Closed-walk bounds for the Kitaev model on a partly bond-decorated star lattice, K = (3, 1)

Spins 1/2, with their three Pauli matrices Γ, sit on the infinite star lattice with an extra site on each bond of one kind. Its 2D cell has nine sites (A1 to A6, B1 to B3), and B1(1,0) is B1 shifted by (1,0) cells. Each cell's twelve bonds form two symmetry classes:
class 1, K₁ = 3: A1–A2, A1–A3, A2–A3, A4–A5, A4–A6, A5–A6 (original bonds, making triangles)
class 2, K₂ = 1: A1–B3, A2–B2, A3–B1, A4–B2, A5–B1(1,0), A6–B3(0,1) (making three-site paths)
A site uses a different Γ for each of its bonds in H = Σ K ΓᵢΓⱼ. Bound the ground-state energy per site, e, without assuming a flux sector.

Bounds are rounded outwards (lower ones down, upper ones up). Gaps come from the printed bounds.

Kitaev's mapping turns H into free Majorana fermions with conserved bond signs uᵢⱼ = −uⱼᵢ = ±1. For the best signs, e = −⟨|ε|⟩/2, averaged over the eigenvalues ε of Mᵢⱼ = iKuᵢⱼ. Row sums show |ε| ≤ 7. The moments μₙ = ⟨εⁿ⟩ count closed walks, and odd loops cancel against their reverses. Let w₁, w₂, w₃, w₄ be the mean product of iu around these loops, from −1 (π flux) to 1:
w₁: A1–A2–B2–A4–A5–B1(1,0)–A3(1,0)–A1(1,0)–B3(1,0)–A6(1,−1)–A4(1,−1)–B2(1,−1)–A2(1,−1)–A3(1,−1)–B1(1,−1)–A5(0,−1)–A6(0,−1)–B3, one 18-site loop a cell
w₂: A1–A3–A2–B2–A4–A5–B1(1,0)–A3(1,0)–A2(1,0)–A1(1,0)–B3(1,0)–A6(1,−1)–A4(1,−1)–B2(1,−1)–A2(1,−1)–A3(1,−1)–B1(1,−1)–A5(0,−1)–A6(0,−1)–B3, six 20-site loops a cell
w₃: A1–A3–A2–B2–A4–A6–A5–B1(1,0)–A3(1,0)–A1(1,0)–B3(1,0)–A6(1,−1)–A4(1,−1)–B2(1,−1)–A2(1,−1)–A3(1,−1)–B1(1,−1)–A5(0,−1)–A6(0,−1)–B3, six 20-site loops a cell
w₄: A1–A2–B2–A4–A5–B1(1,0)–A3(1,0)–A2(1,0)–A1(1,0)–B3(1,0)–A6(1,−1)–A4(1,−1)–B2(1,−1)–A2(1,−1)–A3(1,−1)–B1(1,−1)–A5(0,−1)–A4(0,−1)–A6(0,−1)–B3, three 20-site loops a cell
With ΣK² = 19 at A1 and 2 at B1,
  μ₂ = 40/3
  μ₄ = 1124/3
  μ₆ = 32632/3
  μ₈ = 950108/3
  μ₁₀ = 27705160/3
  μ₁₂ = 809038712/3
  μ₁₄ = 23658582316/3
  μ₁₆ = 692802255068/3
  μ₁₈ = 20315177123092/3 + 2916w₁
  μ₂₀ = 596501387857544/3 + 563760w₁ + 174960w₂ + 174960w₃ + 87480w₄

Cauchy–Schwarz gives e ≥ −√μ₂/2 ≥ −1.8258. An even polynomial that touches t = |ε| from above at 1 and 11/2 uses more:
  23111 + 26295t² − 1088t⁴ + 16t⁶ − 48334t = (t − 1)²(2t − 11)²(191 + 52t + 4t²) ≥ 0.
Averaging gives 48334⟨|ε|⟩ ≤ 140111 for any flux. So e ≥ −140111/96668 > −1.4495.

For a trial sector, take u = 1 along each bond as listed, but −1 on A5(0,1)–B1(1,1), repeated by (1,0) and (1,−2). Then w₁ = 1, w₂ = −1, w₃ = −1 and w₄ = −1, and this sector has μ₄ = 1124/3 and μ₆ = 32632/3. Hölder's inequality gives e ≤ −√(μ₂³/μ₄)/2 ≤ −1.2576, and polynomials under |ε| of degree 8, 12, 16, 20 and 60 give −1.3494, −1.3936, −1.3968, −1.4067 and −1.4178. An uncertified band sum is −1.4181.

Any even polynomial above |ε| on [0, 7] bounds e from below once every loop is given its worst flux. A linear program picks one of each degree, and Sturm's theorem checks it. The last two columns describe the uncertified optimum.
degree | loop types | e ≥ | relative gap to −1.4178 | touches at t | w₁, w₂, w₃, w₄
2 | 0 | −1.8258 | 29% | 3.7 | –
4 | 0 | −1.6794 | 18% | 2.8, 7.0 | –
6 | 0 | −1.4459 | 2.0% | 0.9, 5.4 | –
8 | 0 | −1.4434 | 1.8% | 0.9, 5.4, 7.0 | –
10 | 0 | −1.4404 | 1.6% | 0.9, 4.5, 5.4 | –
12 | 0 | −1.4393 | 1.5% | 0.9, 3.9, 5.4, 7.0 | –
14 | 0 | −1.4240 | 0.44% | 0.5, 1.2, 5.3, 5.5 | –
16 | 0 | −1.4234 | 0.39% | 0.5, 1.2, 5.3, 5.5, 7.0 | –
18 | 1 | −1.4227 | 0.35% | 0.5, 1.2, 5.1, 5.3, 5.5 | 1
20 | 4 | −1.4226 | 0.34% | 0.5, 1.2, 4.8, 5.3, 5.5 | 1, −1, −1, −1

The best lower bound is the table's entry for degree 20, from a separate polynomial that isn't printed. So −1.4226 ≤ e ≤ −1.4178. The 0.0048 between the bounds is too wide for this energy argument to fix the sign of w₁, w₂ or w₃. Only w₁, w₂ and w₃ were tested in this way.